Two electrons on a sphere, between two solvable couplings

Two electrons on the surface of a sphere in ℝ³ have H = −½(∇₁² + ∇₂²) + V, with V = 2/r along the chord r, for unit radius. For a radius of 2 bohr the energy is E/4 hartree. E is the lowest level of symmetry ¹P°, whose states are functions of r times z₁ + z₂.

Bounds are rounded outwards (lower ones down, upper ones up), and λ's fraction of the way between the solvable couplings is rounded down. Relative errors come from the printed numbers.

Write the state as f(r) times the free state with orbital momenta 0 and 1. On f, H = 1 + K + V, and means ⟨…⟩ have the weight r(4 − r²) on [0, 2]. Here Krᵏ = ¼k(k + 4) rᵏ − k² rᵏ⁻². With V = λ/r and ε = E − 1, f = Σcₖrᵏ needs k²cₖ = λcₖ₋₁ + [¼(k − 2)(k + 2) − ε]cₖ₋₂, with c₀ = 1.

To end at degree 1 the series needs ε = 5/4, and then c₁ = λ and c₂ = −5/16 + (1/4)λ². The largest zero of c₂, λ² = 5/4, λ ≈ 1.11803, gives the nodeless ground state f ≈ 1 + 1.118r.

To end at degree 2 the series needs ε = 3, and then c₁ = λ, c₂ = −3/4 + (1/4)λ² and c₃ = −(5/18)λ + (1/36)λ³. The largest zero of c₃, λ² = 10, λ ≈ 3.16228, gives likewise f ≈ 1 + 3.162r + 1.750r².

ε(λ) is concave, being a minimum of linear functions, and λ = 2 lies at least 0.43143 of the way from 1.11803 to 3.16228, so ε ≥ 5/4 + 0.43143 × 7/4 ≥ 2.005. The two exact states, used as trial states, give the tangents 5/4 + 0.88197 × 0.97049 ≤ 2.106 and 3 − 1.16228 × 0.78327 ≤ 2.090, whose slopes are their means of 1/r.

At λ = 2 itself, take ε = 1.8, the best from a scan, and stop at degree 2, working with exact coefficients and rounding only for display:
f ≈ 1 + 2r + 0.55r²
(K + V − 1.8)f ≈ 0.6600r².
Both are positive, so Barta gives ε ≥ 1.8.

⟨Krᵏ⟩ = 0 and ⟨r⟩ = 16/15 give ⟨r²⟩ = 4/3, ⟨r³⟩ = 64/35 and ⟨r⁴⟩ = 8/3. So Barta's unrounded f has ⟨f²⟩ ≈ 16.896, mean 1.8 + 0.252229 and variance 0.005130. The series ends at degree 3 with one change of sign at λ ≈ 1.656, where the second level is therefore at least 21/4, and it rises with λ, so Temple subtracts 0.005130/(21/4 − 2.052229).

Against the estimate ε ≈ 2.05083024 from 14 powers:
method | ε | relative error
chord | ≥ 2.005 | 2.2%
series of degree 2 | ≥ 1.8 | 12%
Temple | ≥ 2.05062 | 0.010%
better tangent | ≤ 2.090 | 1.9%
mean of Barta's f | ≤ 2.0523 | 0.072%
Hence 3.05062 ≤ E ≤ 3.0523.